Free energy of the spin-½ XY antiferromagnet on the trellis lattice at T = 4

The infinite trellis lattice has sites A and B in each cell (x,y). The bonds are A–A(1,0), A–B, A–B(−1,0), A–B(0,−1), B–B(1,0) and their translates, where a bare letter means cell 0. Each site has Pauli matrices X, Y, Z, and H is the sum of XᵢXⱼ + YᵢYⱼ over bonds. Bound f = −T ln tr e^(−H/T) per site.

Bounds are rounded outwards (lower ones down, upper ones up). Gaps and their scale Δ come from the printed numbers, and Δ is rounded up.

Cover the lattice with copies of a tile of N sites. The product of their Gibbs states gives Nf ≤ −T ln tr e^(−H_tile/T) + ⟨cut bonds⟩ (Gibbs–Bogoliubov). For a lower bound, put bonds related by H's symmetries in one class, and divide each coupling in the tile by the share of its class that the tiles keep. H is then the mean of that tiling's symmetric images, and as f is concave in H, Nf is at least the scaled tile's free energy.

The tile 1 = A, 2 = B has these levels, with Sᶻ = ΣZᵢ/2.
Sᶻ = 0: on ↑↓, ↓↑, [0, 2; 2, 0] gives −2, 2
Sᶻ = ±1: 0
The trace is e^(1/2) + 2 + e^(−1/2) ≈ 4.2553, and the cut bonds average zero, so f ≤ −2.8963. It lacks a class of bond, and so gives no lower bound.

The tile 1 = B(−1,0), 2 = A, 3 = B, 4 = A(1,0), repeated by (2,0) and (0,1), has these levels.
Sᶻ = 0: on ↑↑↓↓, ↑↓↑↓, ↑↓↓↑, ↓↑↑↓, ↓↑↓↑, ↓↓↑↑, [0, 2, 2, 2, 0, 0; 2, 0, 2, 2, 0, 0; 2, 2, 0, 0, 2, 2; 2, 2, 0, 0, 2, 2; 0, 0, 2, 2, 0, 2; 0, 0, 2, 2, 2, 0] gives 1 − √33, −2 (×2), 0, 2, 1 + √33
Sᶻ = ±1: on ↑↑↑↓, ↑↑↓↑, ↑↓↑↑, ↓↑↑↑, [0, 2, 2, 0; 2, 0, 2, 2; 2, 2, 0, 2; 0, 2, 2, 0] gives 1 − √17, −2, 0, 1 + √17
Sᶻ = ±2: 0
The trace is e^(1.186) + 2e^(0.781) + 4e^(1/2) + 5 + e^(−1/2) + 2e^(−1.28) + e^(−1.69) ≈ 20.583, so f ≤ −3.0244.

These are the bounds from the most compact tiles found, with times that leave out that search.
N | bonds kept | f ≥ | f ≤ | time
2 | 1 of 5 | – | −2.8963 | <0.01 s
4 | 5 of 10 | – | −3.0244 | <0.01 s
6 | 9 of 15 | – | −3.0685 | <0.01 s
8 | 13 of 20 | – | −3.0907 | 0.01 s
10 | 17 of 25 | −3.5177 | −3.1228 | 0.1 s
12 | 21 of 30 | −3.5126 | −3.1282 | 2 s

Now order the sites by y, then x, then letter. Give each a shield, a few earlier sites, and let h be its bonds to earlier sites. By strong subadditivity, f is at least the mean over sites of ⟨h⟩ − T[S(site and shield) − S(shield)]. Each term alone is at least −T ln λmax(R), where R is e^(−h/T) traced over the site.
A has the earlier neighbours B(−1,0), A(−1,0), B(0,−1), and R has eigenvalues 2.128 (×4), 2.399 (×2), 2.942 (×2). Its shield then grows by B(1,−1), B(2,−1).
B has the earlier neighbours A, B(−1,0), and R has eigenvalues 2.000, 2.261 (×2), 2.521. Its shield then grows by B(1,−1), B(2,−1), B(3,−1).
So −2 ln(2.942 × 2.521) gives f ≥ −4.01. The Markov entropy decomposition instead minimizes that mean over density matrices that agree wherever their images under H's symmetries overlap, with shields grown to k sites. Its gap to the best tiling's f ≤ −3.1282 is given relative to Δ = 0.523, the most that the best lower bound lets f lie below −T ln 2.
k | unknown averages | f ≥ | gap/Δ | time
2 | 21 | −3.3769 | 48% | 0.09 s
3 | 34 | −3.3501 | 42% | 0.08 s
4 | 113 | −3.2987 | 33% | 0.2 s
5 | 466 | −3.2947 | 32% | 1 s

These are some uncertified averages in the density matrices that attain those bounds, with a dash where none of them holds the sites.
average | k = 2 | k = 3 | k = 5
⟨XX⟩ on A, A(1,0) | −0.240 | −0.255 | −0.213
⟨XX⟩ on A, B | −0.147 | −0.124 | −0.142
⟨XX⟩ on A, B(0,−1) | −0.309 | −0.293 | −0.252
⟨XX⟩ on B(−1,0), B(0,−1) | 0.183 | −0.011 | 0.029
⟨XX⟩ on A(−1,0), B(0,−1) | 0.406 | 0.493 | 0.097
⟨XX⟩ on B(−1,0), B(1,−1) | – | −0.228 | −0.020

For comparison, the high-temperature series −T ln 2 − (5/2)T⁻¹ + 2T⁻² + (3/4)T⁻³ is no bound. It is set beside the bounds on f here.
T | k = 4 ≥ | tiles ≤ | series
16 | −11.240 | −11.194 | −11.239
8 | −5.831 | −5.742 | −5.825
4 | −3.299 | −3.128 | −3.261
2 | −2.300 | −1.971 | −2.043
1 | −2.073 | −1.547 | −0.443